Three-index conditions on a few orbitals: HCCCHS with C2–C3 at 2.1 Å, (8e, 8o)

The model geometry is planar Cs, with these bond lengths in Å: C1–S 1.62; C1–C2 1.42; C2–C3 1.22; C1–H1 1.11; C3–H2 1.07. Angles: C1–C2–C3 180°, C2–C3–H2 180°, S–C1–C2 126°, H1–C1–C2 114°. From there C2–C3 is set to 2.1 Å, the pieces moving rigidly. H is the Coulomb Hamiltonian of 8 electrons in the 8 natural orbitals of a ¹A′ CASSCF/cc-pVDZ solution, with 14 inner orbitals (13 a′, 1 a″) kept full. This finite model is defined by its integrals in double precision, and its lower bounds say nothing about the continuum.

Orbitals (Cs labels; main atomic weights):
1 (a″): π(C1–S, C1–C2); C1 2p 46%, S 3p 37%
2 (a′): σ(C2–C3); C2/C3 2p 55%, C2 2s 22%
3 (a′): in-plane π(C2–C3); C3 2p 50%, C2 2p 47%
4 (a″): π(C2–C3); C3 2p 48%, C2 2p 32%
5 (a″): π*(C2–C3); C3 2p 51%, C2 2p 29%
6 (a′): in-plane π*(C2–C3); C3 2p 49%, C2 2p 49%
7 (a′): σ*(C2–C3); C2/C3 2s 49%, C3 2p 23%
8 (a″): π*(C1–S, C1–C2); C1 2p 50%, S 3p 25%

The determinant Φ with occupations |22220000⟩ lies at −511.6939 hartree. E is H's lowest singlet eigenvalue, in millihartree (mEh) from there, and −E will be called the correlation energy. On which orbitals must T1 and T2′ be imposed to mend the DQG lower bound?

Energy bounds are rounded outwards (lower ones down, upper ones up). The gaps and percentages that follow come from the printed numbers.

⟨H⟩ is linear in the one- and two-electron density matrices (the moments), so its minimum under conditions that every state obeys is a lower bound, here certified in interval arithmetic. The minimizing moments are called the optimum. With annihilators a, occupations n = a†a and their total N, ⟨B†B⟩ ≥ 0 for any linear combination B of monomials aa (D), a†a† (Q) or a†a (G). For aaa (T1) or a†aa (T2), the three-electron terms cancel in ⟨B†B + BB†⟩ ≥ 0. T2′ is ⟨B†B + CC†⟩ ≥ 0, where C is of type a†aa and B adds single annihilators to it. The moments are spin-invariant, and obey the sum rules ⟨X(N − 8)⟩ = ⟨XS_z⟩ = 0 for X = 1 or a†a.

Full CI (900 ¹A′ functions) gives a state Ψ with the leading weights |22220000⟩ 0.376, |22202000⟩ 0.123, |22111100⟩ 0.111, |22020200⟩ 0.095, |22002200⟩ 0.042, |21120110⟩ 0.042 and occupations 1.891, 1.762, 1.426, 1.355, 0.645, 0.565, 0.250, 0.106. With such a weight, Φ may lie well above the Hartree–Fock determinant, which would make relative gaps look smaller. Ψ proves E ≤ −349.61 and is numerically exact, so a lower bound's gap to that is its own slack. DQG gives E ≥ −376.1 in 0.3 s, a gap of 26.49 mEh, or 7.6% of the correlation energy.

Restricted to k orbitals, T1 and T2′ are matrices with one row for each operator, or k(2k² − k + 1) spin-adapted rows. The DQG optimum, with (uncertified) occupations 1.870, 1.791, 1.425, 1.364, 0.618, 0.528, 0.278, 0.127, violates them by over 10⁻⁵ on 7 of the 28 pairs, 46 of the 56 triples and 70 of the 70 quadruples of orbitals. An eigenvalue is the least value of a condition's mean square over B with coefficients of norm 1. Each line below adds the conditions on one of the most violated sets to DQG, or on all sets of a size at once, as separate matrices.
orbitals | rows | lowest eigenvalue | E ≥ | DQG gap closed
{2,8} | 14 | −0.020 | −375.9 | 0.8%
{6,8} | 14 | −0.013 | −376.1 | 0%
{5,6,7} | 48 | −0.028 | −375.9 | 0.8%
{3,6,7} | 48 | −0.027 | −375.2 | 3.4%
{2,5,8} | 48 | −0.025 | −375.7 | 1.5%
{2,3,6,7} | 116 | −0.041 | −373.9 | 8.3%
{1,3,6,8} | 116 | −0.032 | −375.3 | 3.0%
{2,3,4,7} | 116 | −0.031 | −373.5 | 9.8%
{5,6,7,8} | 116 | −0.031 | −375.7 | 1.5%
all pairs | 392 | – | −375.7 | 1.5%
all triples | 2688 | – | −372.7 | 13%
all quadruples | 8120 | – | −366.49 | 36%

Now grow the best of those quadruples, 2 [σ(C2–C3)], 3 [in-plane π(C2–C3)], 4 [π(C2–C3)] and 7 [σ*(C2–C3)], by adding each time the orbital that exposes the lowest eigenvalue. The DQG optimum violates T1 on the set. Take B₁ = a₃↓a₃↑a₂↑ and B₂ = a₇↓a₇↑a₂↑ (braces are anticommutators).
rounded mean of | Ψ | DQG
{B₁†, B₁} = n₂↑n₃↑n₃↓ + (1−n₂↑)(1−n₃↑)(1−n₃↓) = 1 − n₂↑ − n₃↑ − n₃↓ + n₂↑n₃↑ + n₂↑n₃↓ + n₃↑n₃↓ | 0.587 | 0.562
{B₂†, B₂} = n₂↑n₇↑n₇↓ + (1−n₂↑)(1−n₇↑)(1−n₇↓) | 0.006 | 0.001
{B₁†, B₂} = [n₂↑ + (1−n₂↑)]a†₃↑a†₃↓a₇↓a₇↑ = a†₃↑a†₃↓a₇↓a₇↑ | −0.050 | −0.111
In the last column the cross term's size exceeds the Cauchy–Schwarz limit √(0.562×0.001) = 0.024. For B = B₁ + 4B₂, ⟨B†B + BB†⟩ = 0.562 + 16×0.001 − 8×0.111 = −0.310, against 0.283 in Ψ.
The DQG optimum violates T2′ on the set. Take B₁ = a†₇↑a₃↑a₂↑ and B₂ = a†₃↓a₇↓a₂↑.
rounded mean of | Ψ | DQG
{B₁†, B₁} = n₂↑n₃↑(1−n₇↑) + (1−n₂↑)(1−n₃↑)n₇↑ = n₇↑ + n₂↑n₃↑ − n₂↑n₇↑ − n₃↑n₇↑ | 0.636 | 0.647
{B₂†, B₂} = n₂↑(1−n₃↓)n₇↓ + (1−n₂↑)n₃↓(1−n₇↓) | 0.019 | 0.007
{B₁†, B₂} = [n₂↑ + (1−n₂↑)]a†₃↑a†₃↓a₇↓a₇↑ = a†₃↑a†₃↓a₇↓a₇↑ | −0.050 | −0.111
In the last column the cross term's size exceeds the Cauchy–Schwarz limit √(0.647×0.007) = 0.067. For B = B₁ + 4B₂, ⟨B†B + BB†⟩ = 0.647 + 16×0.007 − 8×0.111 = −0.129, against 0.540 in Ψ. With 116 rows on {2,3,4,7} (0.4 s), E ≥ −373.5: 9.8% of the DQG gap is closed.

Adding orbital 1, 5, 6 or 8 would expose an eigenvalue of −0.024, −0.036, −0.028 or −0.021, so 5 [π*(C2–C3)] is next. The previous optimum violates T1 on the enlarged set. Take B₁ = a₇↓a₇↑a₅↑, B₂ = a₇↑a₄↓a₂↑ and B₃ = a₇↓a₄↑a₂↑.
rounded mean of | Ψ | optimum
{B₁†, B₁} = n₅↑n₇↑n₇↓ + (1−n₅↑)(1−n₇↑)(1−n₇↓) = 1 − n₅↑ − n₇↑ − n₇↓ + n₅↑n₇↑ + n₅↑n₇↓ + n₇↑n₇↓ | 0.586 | 0.638
{B₂†, B₂} = n₂↑n₄↓n₇↑ + (1−n₂↑)(1−n₄↓)(1−n₇↑) | 0.060 | 0.026
{B₃†, B₃} = n₂↑n₄↑n₇↓ + (1−n₂↑)(1−n₄↑)(1−n₇↓) | 0.021 | 0.006
{B₁†, B₂} = −[n₇↑ + (1−n₇↑)]a†₅↑a†₇↓a₄↓a₂↑ = −a†₅↑a†₇↓a₄↓a₂↑ | 0.132 | 0.120
{B₁†, B₃} = [n₇↓ + (1−n₇↓)]a†₅↑a†₇↑a₄↑a₂↑ = a†₅↑a†₇↑a₄↑a₂↑ | −0.043 | −0.013
{B₂†, B₃} = [n₂↑ + (1−n₂↑)]a†₄↓a†₇↑a₇↓a₄↑ = a†₄↓a†₇↑a₇↓a₄↑ | −0.010 | 0.010
For B = B₁ − 4B₂ + 4B₃, the last column gives ⟨B†B + BB†⟩ = 0.638 + 16×0.026 + 16×0.006 − 8×0.120 − 8×0.013 − 32×0.010 = −0.234, against 0.802 in Ψ.
The previous optimum violates T2′ on the enlarged set. Take B₁ = a†₅↓a₅↑a₃↑, B₂ = a†₄↓a₄↑a₃↑ and B₃ = a†₂↓a₃↑a₂↑.
rounded mean of | Ψ | optimum
{B₁†, B₁} = n₃↑n₅↑(1−n₅↓) + (1−n₃↑)(1−n₅↑)n₅↓ = n₅↓ + n₃↑n₅↑ − n₃↑n₅↓ − n₅↑n₅↓ | 0.0807 | 0.0762
{B₂†, B₂} = n₃↑n₄↑(1−n₄↓) + (1−n₃↑)(1−n₄↑)n₄↓ | 0.0612 | 0.0584
{B₃†, B₃} = n₂↑(1−n₂↓)n₃↑ + (1−n₂↑)n₂↓(1−n₃↑) | 0.0331 | 0.0102
{B₁†, B₂} = [n₃↑ + (1−n₃↑)]a†₄↓a†₅↑a₅↓a₄↑ = a†₄↓a†₅↑a₅↓a₄↑ | 0.0332 | 0.0335
{B₁†, B₃} = −[n₃↑ + (1−n₃↑)]a†₂↓a†₅↑a₅↓a₂↑ = −a†₂↓a†₅↑a₅↓a₂↑ | 0.0104 | −0.0047
{B₂†, B₃} = −[n₃↑ + (1−n₃↑)]a†₂↓a†₄↑a₄↓a₂↑ = −a†₂↓a†₄↑a₄↓a₂↑ | 0.0251 | 0.0244
For B = B₁ − 2B₂ + 3B₃, the last column gives ⟨B†B + BB†⟩ = 0.0762 + 4×0.0584 + 9×0.0102 − 4×0.0335 − 6×0.0047 − 12×0.0244 = −0.0534, against 0.2518 in Ψ. With 230 rows on {2,3,4,5,7} (0.4 s), E ≥ −371.0: 19% of the DQG gap is closed.

Adding orbital 1, 6 or 8 would expose an eigenvalue of −0.046, −0.034 or −0.027, so 1 [π(C1–S, C1–C2)] is next. The previous optimum violates T1 on the enlarged set. Take B₁ = a₄↑a₂↑a₁↓, B₂ = a₃↓a₃↑a₂↑ and B₃ = a₇↓a₇↑a₂↑.
rounded mean of | Ψ | optimum
{B₁†, B₁} = n₁↓n₂↑n₄↑ + (1−n₁↓)(1−n₂↑)(1−n₄↑) = 1 − n₁↓ − n₂↑ − n₄↑ + n₁↓n₂↑ + n₁↓n₄↑ + n₂↑n₄↑ | 0.5751 | 0.6173
{B₂†, B₂} = n₂↑n₃↑n₃↓ + (1−n₂↑)(1−n₃↑)(1−n₃↓) | 0.5871 | 0.5724
{B₃†, B₃} = n₂↑n₇↑n₇↓ + (1−n₂↑)(1−n₇↑)(1−n₇↓) | 0.0062 | 0.0135
{B₁†, B₂} = −[n₂↑ + (1−n₂↑)]a†₁↓a†₄↑a₃↓a₃↑ = −a†₁↓a†₄↑a₃↓a₃↑ | −0.0017 | −0.0064
{B₁†, B₃} = −[n₂↑ + (1−n₂↑)]a†₁↓a†₄↑a₇↓a₇↑ = −a†₁↓a†₄↑a₇↓a₇↑ | 0.0088 | 0.0677
{B₂†, B₃} = [n₂↑ + (1−n₂↑)]a†₃↑a†₃↓a₇↓a₇↑ = a†₃↑a†₃↓a₇↓a₇↑ | −0.0498 | −0.0729
For B = B₁ − B₂ − 7B₃, the last column gives ⟨B†B + BB†⟩ = 0.6173 + 0.5724 + 49×0.0135 + 2×0.0064 − 14×0.0677 − 14×0.0729 = −0.1044, against 0.6490 in Ψ.
The previous optimum violates T2′ on the enlarged set. Take B₁ = a†₁↓a₇↑a₂↑ and B₂ = a†₁↓a₅↑a₁↑.
rounded mean of | Ψ | optimum
{B₁†, B₁} = (1−n₁↓)n₂↑n₇↑ + n₁↓(1−n₂↑)(1−n₇↑) = n₁↓ − n₁↓n₂↑ − n₁↓n₇↑ + n₂↑n₇↑ | 0.038 | 0.010
{B₂†, B₂} = n₁↑(1−n₁↓)n₅↑ + (1−n₁↑)n₁↓(1−n₅↑) | 0.014 | 0.003
{B₁†, B₂} = [(1−n₁↓) + n₁↓]a†₂↑a†₇↑a₅↑a₁↑ = a†₂↑a†₇↑a₅↑a₁↑ | 0.002 | 0.014
In the last column the cross term's size exceeds the Cauchy–Schwarz limit √(0.010×0.003) = 0.005. For B = B₁ − B₂, ⟨B†B + BB†⟩ = 0.010 + 0.003 − 2×0.014 = −0.015, against 0.048 in Ψ. With 402 rows on {1,2,3,4,5,7} (0.8 s), E ≥ −367.44: 33% of the DQG gap is closed.

Adding orbital 6 or 8 would expose an eigenvalue of −0.042 or −0.033, so 6 [in-plane π*(C2–C3)] is next. With 644 rows on {1,2,3,4,5,6,7} (2.7 s), E ≥ −361.01: 57% of the DQG gap is closed.

Orbital 8 [π*(C1–S, C1–C2)] comes last. With 968 rows on {1,2,3,4,5,6,7,8} (7.5 s), E ≥ −353.09: 87% of the DQG gap is closed, and 3.48 mEh (1.0% of the correlation energy) is left.

So 7 of the 8 orbitals, with 67% of the rows, bring 66% of what all 8 gain.